Weighted clusters for the SU(3) Heisenberg model on the Shastry–Sutherland lattice with centred squares, J = (1, 1, 1)

SU(3) spins, each with three colours, sit on the infinite Shastry–Sutherland lattice with centred squares. Its 2D cell has six sites (A1 to A4, B1, B2), and A2(0,−1) is A2 shifted by (0,−1) cells. Each cell's 18 bonds form three symmetry classes:
class 1, J₁ = 1: A1–A2, A1–A2(0,−1), A1–A3, A1–A3(−1,0), A2–A4, A2–A4(−1,0), A3–A4, A3–A4(0,−1) (making a connected net)
class 2, J₂ = 1: A1–A4(−1,0), A2–A3(0,1) (making dimers)
class 3, J₃ = 1: A1–B1, A1–B2, A2–B1(0,1), A2–B2, A3–B1(1,0), A3–B2, A4–B1(1,1), A4–B2 (spokes, making a connected net)
H = Σ J Pᵢⱼ counts each bond once. Pᵢⱼ swaps two sites' colours. Bound the ground-state energy per site, e.

Bounds are rounded outwards (lower ones down, upper ones up). Unless stated otherwise, gaps and percentages come from the printed numbers.

Let p₁, p₂, p₃ be the means of ⟨P⟩ over each class. Then e = (4/3)p₁ + (1/3)p₂ + (4/3)p₃. The contents of Young diagrams with at most three rows show 4p₃ ≥ −2 on a four-arm star (B1, A1, A2(0,−1), A3(−1,0), A4(−1,−1)) and 4p₁ + p₂ + 2p₃ ≥ −2 on a seven-arm star (A1, A2, A3, B1, B2, A2(0,−1), A3(−1,0), A4(−1,0)). Multiplying by 1/6 and 1/3 and summing gives e ≥ −1.0000.

Any state bounds e from above. These repeat a unit along the given cell vectors, perhaps with commuting or disjoint gates on top, so that interval arithmetic can evaluate them on the infinite lattice.
optimized unit | repeated by | e ≤
24 unentangled spins | (2,−2) (1,1) | 0.1458
two 9-site clusters | (1,0) (0,3) | −0.3901
two 10-site and one 4-site cluster joined by seven 3-site gates | (2,−2) (1,1) | −0.4461

For Anderson's cluster bound, spread one cell's total couplings, 8 for p₁, 2 for p₂ and 8 for p₃, over the matching terms in a cluster, to make an operator W. Averaged over its symmetry copies, ⟨W⟩ = 6e in the ground state, so e ≥ λ/6 for its lowest eigenvalue λ. The weights can be tuned, and other terms added with weights that cancel over equivalent places, since neither changes that average. These are five of 38 clusters tried with tuned weights, each the best trade-off of bound and simplicity in its size range, except IV, picked as a weaker contrast:
I, a triangle with three of its nine neighbours: A1, A2, B2, A4, A4(−1,0), B1(0,1)
II, A1 with its seven neighbours: A1, A4(−1,0), A2, A3(−1,0), B1, B2, A3, A2(0,−1)
III, B1 with its four neighbours and four further sites: B1, A3(−1,0), A4(−1,−1), A1, A2(0,−1), A2(−1,−1), B2(−1,−1), A1(0,−1), A3(−1,−1)
IV, B1 with its four neighbours and four further sites: B1, A1, A2(0,−1), A3(−1,0), A4(−1,−1), A3, A1(0,−1), A4(−1,0), A2(−1,−1)
V, B1 with its four neighbours and six further sites: B1, A3(−1,0), A4(−1,−1), A1, A2(0,−1), A2(−1,−1), B2(−1,−1), A1(0,−1), A3(−1,−1), B2(0,−1), A3

The table has certified lower bounds on e, with the number of free weights in brackets. The gap is from a row's best bound to the best trial state's energy, relative to 1.4461, that state's depth below the infinite-temperature energy 1.
cluster | sites | bonds by class | equal weights | tuned weights | added pair terms | added three-site terms | gap | seconds
I | 6 | 3+1+5 | −1.3081 | −1.2029 (6) | −1.1955 (7) | −1.1752 (12) | 50% | 0.2
II | 8 | 6+2+6 | −1.1527 | −0.9126 (5) | −0.9125 (6) | −0.8860 (11) | 30% | 0.7
III | 9 | 8+2+7 | −1.1923 | −0.9100 (14) | −0.8703 (24) | −0.8568 (67) | 28% | 4
IV | 9 | 8+4+4 | −1.1400 | −1.1305 (1) | −1.0843 (2) | −1.0780 (3) | 44% | 0.5
V | 11 | 9+3+9 | −1.1224 | −0.9033 (18) | −0.8504 (38) | not run | 28% | 20
On V, tuned weights close 32% of the gap from −1.1224 and added pair terms 7.8%. The 8 sites of II beat the 9 of IV by 0.192.

Number the sites of III from 1 to 9. Each row's terms share its weight evenly.
for | terms | equal weight | mean in a ground state of that W | tuned weight
p₁ | 2–3 | 1 | −0.444 | 1.678
p₁ | 2–4 | 1 | −0.514 | −0.016
p₁ | 3–5 | 1 | −0.485 | 1.71
p₁ | 3–6 | 1 | −0.353 | 1.689
p₁ | 3–9 | 1 | 0.504 | 1.677
p₁ | 4–5 | 1 | −0.424 | −0.004
p₁ | 5–8 | 1 | −0.517 | 0.634
p₁ | 8–9 | 1 | −0.699 | 0.632
p₂ | 2–6 | 1 | −0.355 | 0.616
p₂ | 3–8 | 1 | −0.297 | 1.384
p₃ | 1–2 | 8/7 | −0.506 | 0.784
p₃ | 1–3 | 8/7 | −0.067 | 2.292
p₃ | 1–4 | 8/7 | −0.827 | 0.253
p₃ | 1–5 | 8/7 | −0.391 | 0.885
p₃ | 3–7 | 8/7 | 0.248 | 2.089
p₃ | 6–7 | 8/7 | −0.754 | 0.789
p₃ | 7–9 | 8/7 | −0.828 | 0.908
Equal weights let p₁ be −0.699 on 8–9 but 0.504 on the equivalent 3–9. Tuning gives these two terms the weights 0.63 and 1.7, and both means become −0.253 in a mixture of the tuned W's lowest states. For the Young diagrams [4,3,2], [4,4,1], [3,3,3], [5,3,1], [5,2,2], W's lowest levels are −5.4599, −5.4591, −5.3605, −5.3472, −4.5824, and no other sector goes below the least of them. With these rounded weights, interval Cholesky factorization proves W ≥ −5.4600, so e ≥ −0.9100.

That optimum still tells apart operators that the lattice makes equivalent. Added terms equalize the sets (a), (b) and (c) in turn, each the best of up to four tried, using six of the ten further free weights.
set | added terms | mean just before its turn | weight
(a) | P on 2–9 | 0.428 | 0.154
(a) | P on 4–8 | −0.143 | −0.423
(a) | P on 5–6 | 0.441 | 0.269
(b) | P on 2–8 | 0.335 | 0.278
(b) | P on 4–6 | −0.238 | −0.517
(b) | P on 6–8 | 0.326 | 0.239
(c) | P on 2–5 | 0.925 | 0.525
(c) | P on 3–4 | 0.801 | −0.572
(c) | P on 6–9 | 0.885 | 0.047
The 17 earlier weights are now 1.808, −0.05, 1.84, 1.993, 1.747, −0.049, 0.352, 0.359, 0.297, 1.703, 0.646, 3.047, 0.512, 0.679, 2.436, 0.354, 0.326. With this rounding, W ≥ −5.2386, so e ≥ −0.8731, a gain of 0.0369. With unrounded weights, the three steps bring 37.4%, 41.3% and 21.3% of the gain. The table's −0.8703 comes from a separate certificate, with all 24 free weights tuned to seven decimals.

The best lower bound is the table's entry for V with added pair terms, whose certificate isn't printed. So −0.8504 ≤ e ≤ −0.4461, which is 0.5919 to 0.9962 below the unentangled state's 0.1458.
uncertified mean | optimum of cluster V | best trial state | difference × coefficient in e
p₁ | −0.2238 | −0.0819 | 0.1892
p₂ | 0.0743 | 0.3139 | 0.0799
p₃ | −0.4325 | −0.3312 | 0.1351
The last column adds up to 0.4042, which differs from cluster V's gap of 0.4043 owing to rounding.

Retuning cluster III, without added terms, at other values of J₂ gives these bounds, beside its uncertified means:
J₂ | e ≥ | p₁ | p₂ | p₃
0.25 | −0.9457 | −0.25 | 0.41 | −0.48
0.5 | −0.9196 | −0.26 | 0.22 | −0.46
0.75 | −0.9083 | −0.26 | 0.05 | −0.43
1.25 | −0.9226 | −0.25 | −0.21 | −0.38
1.5 | −0.9437 | −0.24 | −0.30 | −0.36
2 | −1.0052 | −0.22 | −0.43 | −0.32